Uncertainty principles compared for a quadratic-plus-quartic potential in two dimensions

(a) A particle in two dimensions has H = −∇² + V with V = r⁴/4 + r²/4 (ħ²/2m = 1). E₀ is its lowest energy with angular momentum ℓ = 1. Find which inequalities for the kinetic energy T bound E₀, and how well.
(b) As in (a), with V = r⁴/4 + r²/2.
(c) As in (a), with V = r⁴/4 + r².

Bounds are rounded outwards (lower ones down, upper ones up). Gaps and percentages come from the rounded numbers as printed.

(a) Writing ψ = re^(iθ)f(r) makes f a radial function in 4 dimensions, with ∇²f = f″ + 3f′/r and weight r³.

The radial field r^q has divergence (q + 3)r^(q − 1), so Cauchy–Schwarz gives 4T⟨r^(2q)⟩ ≥ (q + 3)²⟨r^(q − 1)⟩². The power means ⟨r^k⟩^(1/k) grow with k.

Hardy, q = −1. T ≥ ⟨1/r²⟩, so H ≥ U = r⁴/4 + r²/4 + 1/r², and
  r²(U − 37/25) = r⁶/4 + r⁴/4 − 37r²/25 + 1 = (r² − 6/5)²(r²/4 + 9/40) + (5/8)(r² − 26/25)² ≥ 0
gives E₀ ≥ 37/25 = 1.48.

Coulomb, q = 0. With s = 1/⟨1/r⟩, T ≥ 9/(4s²), while ⟨r⁴⟩ ≥ s⁴ and ⟨r²⟩ ≥ s². So ⟨H⟩ ≥ F = s⁴/4 + s²/4 + 9/(4s²), and
  s²(F − 39/16) = s⁶/4 + s⁴/4 − 39s²/16 + 9/4 = (s² − 3/2)²(s²/4 + 1) ≥ 0
gives E₀ ≥ 39/16 = 2.4375.

Heisenberg, q = 1. With s = √⟨r²⟩, T ≥ 4/s², while ⟨r⁴⟩ ≥ s⁴ and ⟨r²⟩ = s². So ⟨H⟩ ≥ F = s⁴/4 + s²/4 + 4/s², and
  s²(F − 55/16) = s⁶/4 + s⁴/4 − 55s²/16 + 4 = (1/4)s²(s² − 3/2)² + (s² − 2)² ≥ 0
gives E₀ ≥ 55/16 = 3.4375.

Upper bound. The mean energy of any trial state is at least E₀. The state f = e^(−ar²/2) has ⟨rⁿ⁺²⟩/⟨rⁿ⟩ = (n + 4)/(2a), and kinetic energy 2a. So ⟨H⟩ = 2a + 3/(2a²) + 1/(2a), which has a minimum near a = 1.22, and a = 5/4 gives E₀ ≤ 5/2 + 24/25 + 2/5 = 193/50 = 3.86.

A more flexible state does better. Take f = (1 + 2r²/5)φ with φ = e^(−4r²/5), so that f′/φ = −16r³/25 − 4r/5. Averaging over the normalized φ², ⟨rⁿ⁺²⟩/⟨rⁿ⟩ = 5(n + 4)/16, so ⟨r²⟩ = 5/4, ⟨r⁴⟩ = 75/32, ⟨r⁶⟩ = 375/64 and ⟨r⁸⟩ = 9375/512. Then
  norm = ⟨4r⁴/25 + 4r²/5 + 1⟩ = 3/8 + 1 + 1 = 19/8
  kinetic = ⟨256r⁶/625 + 128r⁴/125 + 16r²/25⟩ = 12/5 + 12/5 + 4/5 = 28/5
  potential = ⟨r⁸/25 + 6r⁶/25 + 9r⁴/20 + r²/4⟩ = 375/512 + 45/32 + 135/128 + 5/16 = 1795/512
and E₀ ≤ (28/5 + 1795/512)/(19/8) = 23311/6080 < 3.8341.

So 3.4375 ≤ E₀ ≤ 3.8341, a gap of 10% of the height above the bottom of the well. Numerically (uncertified) E₀ ≈ 3.83032. On the same scale the lower bounds 1.4800, 2.4375 and 3.4375 miss it by 61%, 36% and 10%, and the upper bounds 3.8600 and 3.8341 by 0.77% and 0.099%.

(b) Hardy, q = −1. T ≥ ⟨1/r²⟩, so H ≥ U = r⁴/4 + r²/2 + 1/r², and
  r²(U − 7/4) = r⁶/4 + r⁴/2 − 7r²/4 + 1 = (r² − 1)²(r²/4 + 1) ≥ 0
gives E₀ ≥ 7/4 = 1.75.

Coulomb, q = 0. With s = 1/⟨1/r⟩, T ≥ 9/(4s²), while ⟨r⁴⟩ ≥ s⁴ and ⟨r²⟩ ≥ s². So ⟨H⟩ ≥ F = s⁴/4 + s²/2 + 9/(4s²), and
  s²(F − 715/256) = s⁶/4 + s⁴/2 − 715s²/256 + 9/4 = (s² − 11/8)²(s²/4 + 19/16) + 5/1024 ≥ 0
gives E₀ ≥ 715/256 > 2.7929.

Heisenberg, q = 1. With s = √⟨r²⟩, T ≥ 4/s², while ⟨r⁴⟩ ≥ s⁴ and ⟨r²⟩ = s². So ⟨H⟩ ≥ F = s⁴/4 + s²/2 + 4/s², and
  s²(F − 47/12) = s⁶/4 + s⁴/2 − 47s²/12 + 4 = (s² − 5/3)²(s²/4 + 23/24) + (3/8)(s² − 17/9)² ≥ 0
gives E₀ ≥ 47/12 > 3.9166.

Upper bound. The state f = e^(−ar²/2) has ⟨rⁿ⁺²⟩/⟨rⁿ⟩ = (n + 4)/(2a), and kinetic energy 2a. So ⟨H⟩ = 2a + 3/(2a²) + 1/a, which has a minimum near a = 1.29, and a = 4/3 gives E₀ ≤ 8/3 + 27/32 + 3/4 = 409/96 < 4.2605.

A more flexible state does better. Take f = (1 + r²/3)φ with φ = e^(−5r²/6), so that f′/φ = −5r³/9 − r. Averaging over the normalized φ², ⟨rⁿ⁺²⟩/⟨rⁿ⟩ = 3(n + 4)/10, so ⟨r²⟩ = 6/5, ⟨r⁴⟩ = 54/25, ⟨r⁶⟩ = 648/125 and ⟨r⁸⟩ = 1944/125. Then
  norm = ⟨r⁴/9 + 2r²/3 + 1⟩ = 6/25 + 4/5 + 1 = 51/25
  kinetic = ⟨25r⁶/81 + 10r⁴/9 + r²⟩ = 8/5 + 12/5 + 6/5 = 26/5
  potential = ⟨r⁸/36 + 2r⁶/9 + 7r⁴/12 + r²/2⟩ = 54/125 + 144/125 + 63/50 + 3/5 = 861/250
and E₀ ≤ (26/5 + 861/250)/(51/25) = 2161/510 < 4.2373.

So 3.9166 ≤ E₀ ≤ 4.2373, a gap of 7.6% of the height above the bottom of the well. Numerically (uncertified) E₀ ≈ 4.23556. On the same scale the lower bounds 1.7500, 2.7929 and 3.9166 miss it by 59%, 34% and 7.5%, and the upper bounds 4.2605 and 4.2373 by 0.59% and 0.041%.

(c) Hardy, q = −1. T ≥ ⟨1/r²⟩, so H ≥ U = r⁴/4 + r² + 1/r², and
  r²(U − 11/5) = r⁶/4 + r⁴ − 11r²/5 + 1 = (r² − 4/5)²(r²/4 + 19/20) + (9/20)(r² − 14/15)² ≥ 0
gives E₀ ≥ 11/5 = 2.2.

Coulomb, q = 0. With s = 1/⟨1/r⟩, T ≥ 9/(4s²), while ⟨r⁴⟩ ≥ s⁴ and ⟨r²⟩ ≥ s². So ⟨H⟩ ≥ F = s⁴/4 + s² + 9/(4s²), and
  s²(F − 41/12) = s⁶/4 + s⁴ − 41s²/12 + 9/4 = (s² − 1)²(s²/4 + 1/6) + (4/3)(s² − 5/4)² ≥ 0
gives E₀ ≥ 41/12 > 3.4166.

Heisenberg, q = 1. With s = √⟨r²⟩, T ≥ 4/s², while ⟨r⁴⟩ ≥ s⁴ and ⟨r²⟩ = s². So ⟨H⟩ ≥ F = s⁴/4 + s² + 4/s², and
  s²(F − 75/16) = s⁶/4 + s⁴ − 75s²/16 + 4 = (s² − 3/2)²(s²/4 + 7/4) + 1/16 ≥ 0
gives E₀ ≥ 75/16 = 4.6875.

Upper bound. The state f = e^(−ar²/2) has ⟨rⁿ⁺²⟩/⟨rⁿ⟩ = (n + 4)/(2a), and kinetic energy 2a. So ⟨H⟩ = 2a + 3/(2a²) + 2/a, which has a minimum near a = 1.43, and a = 7/5 gives E₀ ≤ 14/5 + 75/98 + 10/7 = 2447/490 < 4.9939.

A more flexible state does better. Take f = (1 + r²/4)φ with φ = e^(−7r²/8), so that f′/φ = −7r³/16 − 5r/4. Averaging over the normalized φ², ⟨rⁿ⁺²⟩/⟨rⁿ⟩ = 2(n + 4)/7, so ⟨r²⟩ = 8/7, ⟨r⁴⟩ = 96/49, ⟨r⁶⟩ = 1536/343 and ⟨r⁸⟩ = 30720/2401. Then
  norm = ⟨r⁴/16 + r²/2 + 1⟩ = 6/49 + 4/7 + 1 = 83/49
  kinetic = ⟨49r⁶/256 + 35r⁴/32 + 25r²/16⟩ = 6/7 + 15/7 + 25/14 = 67/14
  potential = ⟨r⁸/64 + 3r⁶/16 + 3r⁴/4 + r²⟩ = 480/2401 + 288/343 + 72/49 + 8/7 = 8768/2401
and E₀ ≤ (67/14 + 8768/2401)/(83/49) = 40517/8134 < 4.9812.

So 4.6875 ≤ E₀ ≤ 4.9812, a gap of 5.9% of the height above the bottom of the well. Numerically (uncertified) E₀ ≈ 4.97908. On the same scale the lower bounds 2.2000, 3.4166 and 4.6875 miss it by 56%, 31% and 5.9%, and the upper bounds 4.9939 and 4.9812 by 0.30% and 0.043%.